Temple and Schur bounds for Fe₃ as a sulfide-bridged triangle

Sites 1, 2 are Fe³⁺ (s = 5/2); site 3 is Fe²⁺ (s = 2). H = Σ J Sᵢ·Sⱼ over 3 bonds (model values, cm⁻¹):
J = 450 on 1–2
J = 280 on 1–3
J = 220 on 2–3
Bound E(S), the lowest energy of total spin S, and find the ground state's spin.

Bounds are rounded outwards (lower ones down, upper ones up), and the terms of Schur's sum are rounded up. Errors and differences come from the printed numbers.

With S(…) summing spins, H is H₀ = 450 S₁·S₂ + 220 S(1,2)·S₃ plus V = 60 S₁·S₃. If S(1,2) has spin a, H₀ has Kambe's levels ε = 115 a(a+1) + 110 S(S+1) − 4597.5. Also 60 S₁·S₃ ≥ −60×2×(5/2 + 1) = −420.

By Weyl, a sector's nth level is at least its nth ε − 420; ρ is this bound for n = 2. Its first Kambe state has ⟨H⟩ = η ≥ E, where each bond of V adds J × projection factors × the dot product of the groups it joins. V's squared elements w to other states follow from 6j symbols, and only nonzero ones are listed. Temple gives E ≥ η − Σw/(ρ − η) if η < ρ. The Schur complement gives E ≥ L if L < ρ and Σ w/(ε − 420 − L) ≤ η − L.

S = 1, 3 multiplets: a = 1 at ε = −4147.5, 2 at −3687.5, 3 at −2997.5.
  η = −4147.5 + 60×(1/2)×(−3) = −4237.5, and ρ = −4107.5.
  To a = 2 at −3687.5: w = 60²×24/5 = 17280
  Temple: E ≥ −4237.5 − 17280/130 ≥ −4370.5.
  Schur: L = −4319.2 works, as 17280/211.7 ≤ 81.63 ≤ 81.7.

S = 0, 1 multiplet: a = 2 at ε = −3907.5.
  η = −3907.5 + 60×(1/2)×(−6) = −4087.5, which is E.

S = 2, 5 multiplets: a = 0 at ε = −3937.5, 1 at −3707.5, 2 at −3247.5, 3 at −2557.5, …
  η = −3937.5 + 0 = −3937.5, and ρ = −4127.5.
  To a = 1 at −3707.5: w = 60²×35/2 = 63000
  Temple fails, as η ≥ ρ.
  Schur: L = −4300.9 works, as 63000/173.4 ≤ 363.33 ≤ 363.4.

Diagonalization certifies −4277.62 ≤ E(1) ≤ −4277.61. Errors from that upper end, relative to η − E ≈ −4237.5 + 4277.61 = 40.11, with Schur and Ritz keeping the lowest Kambe states exactly:
  Weyl: ≥ −4567.5 (723%)
  Temple: ≥ −4370.5 (232%)
  1 state: ≥ −4319.2 (104%), ≤ −4237.5 (100%)
  2 states: ≥ −4277.79 (0.45%), ≤ −4276.83 (1.9%)

For other spins Weyl gives E(3) ≥ −3467.5 from a = 1, E(4) ≥ −2127.5 from a = 2, E(5) ≥ −337.5 from a = 3, and no less for the rest. That leaves S = 1 and 2 open. With every sector diagonalized, E(1) ≤ −4277.61 and any other spin has E ≥ −4125.32, so 1 is lowest, by at least 152.29 cm⁻¹.